Spectral gap of a quantum graph with twelve vertices and 20 wires

The wires are AB, BC, BD, BJ, CD, CE, DE, DI, FG, FH, FI, GH, JL of length 1; AE, AH, AI, DH, EF, GK, IJ of length 2. The Hamiltonian is −d²/dx², with ψ continuous and outgoing slopes that add up to zero at each vertex, so λ₁ = 0. Bound the gap λ₂. How far does it fall when a wire is cut at its midpoint?

Bounds are rounded outwards (lower ones down, upper ones up). Percentages and ratios come from the printed bounds.

Cutting GK or JL disconnects the graph, so rearrangement compares it only with an interval of the same length 27 (Nicaise): λ₂ ≥ π²/729 ≥ 0.0135.

From above, take ψ linear on each wire, with A = −2, B = −3, C = −2, D = −2, E = −2, F = 2, G = 6, H = 3, I = −1, J = −4, K = 12, L = −5.

wire | ℓ | ∫ψ′² | ∫ψ | ∫ψ²
AB | 1 | 1 | −5/2 | 19/3
AE | 2 | 0 | −4 | 8
AH | 2 | 25/2 | 1 | 14/3
AI | 2 | 1/2 | −3 | 14/3
BC | 1 | 1 | −5/2 | 19/3
BD | 1 | 1 | −5/2 | 19/3
BJ | 1 | 1 | −7/2 | 37/3
CD | 1 | 0 | −2 | 4
CE | 1 | 0 | −2 | 4
DE | 1 | 0 | −2 | 4
DH | 2 | 25/2 | 1 | 14/3
DI | 1 | 1 | −3/2 | 7/3
EF | 2 | 8 | 0 | 8/3
FG | 1 | 16 | 4 | 52/3
FH | 1 | 1 | 5/2 | 19/3
FI | 1 | 9 | 1/2 | 1
GH | 1 | 9 | 9/2 | 21
GK | 2 | 18 | 18 | 168
IJ | 2 | 9/2 | −5 | 14
JL | 1 | 1 | −9/2 | 61/3
all | 27 | 97 | −7/2 | 955/3

With its mean removed, λ₂ ≤ 97/(955/3 − (−7/2)²/27) = 10476/34331 ≤ 0.3052.

On all such functions, ∫ψ′² − 0.27∫ψ² has the diagonal (1.87, 3.64, 2.73, 3.96, 2.46, 3.05, 2.14, 2.46, 2.46, 2.14, 0.32, 0.91) and the off-diagonals −1.045 for ℓ = 1 and −0.59 for ℓ = 2. Of its pivots 1.87, 3.06, 2.37, 2.77, 0.450, 2.28, 1.66, −3.66, 5.75, 2.14, 0.104, 0.211, one is negative, so these functions' gap exceeds 0.27. The rest of a general ψ vanishes at the vertices, adds its energy without a cross term, and costs at least π²/4. By Cauchy–Schwarz, 1/λ₂ ≤ 1/0.27 + 4/π², so λ₂ ≥ 0.2433. Dividing the wires into equal elements, the same two arguments give:

length | nodes | lower | upper | width/upper | time
1 | 19 | 0.2756 | 0.2836 | 2.8% | 1 ms
1/2 | 46 | 0.2767 | 0.2787 | 0.72% | 2 ms
1/4 | 100 | 0.27698 | 0.27748 | 0.18% | 5 ms
1/8 | 208 | 0.27705 | 0.27718 | 0.047% | 20 ms

On a wire of length ℓ, a solution of energy k² is fixed by its end values, which allows an exact count. The number of levels below k² is Σ⌊kℓ/π⌋ plus the number of negative Gaussian pivots of the vertex matrix with diagonal Σ cot kℓ and off-diagonals −1/sin kℓ.

Here every kℓ is below π, so only the pivots count.

k | pivots, A to L | count
0.52638 | 3.43, 5.73, 4.47, 5.15, 0.561, 3.37, 2.84, −18.9, 9.37, 3.90, 0.107, 4.6×10⁻⁶ | 1
0.52639 | 3.43, 5.73, 4.47, 5.15, 0.560, 3.37, 2.84, −18.9, 9.37, 3.90, 0.107, −0.00032 | 2

The count alone gives 0.277075 ≤ λ₂ ≤ 0.277087, and its lower bound is 21 times the first one.

A cut only removes a constraint, so it cannot raise λ₂. The same count is repeated for each wire that lies on a loop.

cut | trial ψ at its vertices | new λ₂ ≥ | new λ₂ ≤ | change of midpoint
AH | −2, 3 | 0.22046 | 0.22047 | −20%
DH | −2, 3 | 0.22479 | 0.22480 | −19%
EF | −2, 2 | 0.23152 | 0.23153 | −16%
FG | 2, 6 | 0.19103 | 0.19104 | −31%
FI | 2, −1 | 0.19654 | 0.19655 | −29%
GH | 6, 3 | 0.20197 | 0.20198 | −27%
IJ | −1, −4 | 0.23087 | 0.23088 | −17%
AB | −2, −3 | 0.26129 | 0.26130 | −5.7%
AI | −2, −1 | 0.27623 | 0.27624 | −0.31%
BC | −3, −2 | 0.27522 | 0.27523 | −0.67%
BD | −3, −2 | 0.26880 | 0.26881 | −3.0%
BJ | −3, −4 | 0.18922 | 0.18923 | −32%
DI | −2, −1 | 0.27442 | 0.27443 | −0.96%
FH | 2, 3 | 0.27553 | 0.27554 | −0.56%
AE | −2, −2 | 0.27706 | 0.27707 | −0.006%
CD | −2, −2 | 0.27432 | 0.27433 | −0.99%
CE | −2, −2 | 0.27248 | 0.27249 | −1.7%
DE | −2, −2 | 0.27700 | 0.27701 | −0.03%

Among these, the largest fall is 32%, for BJ.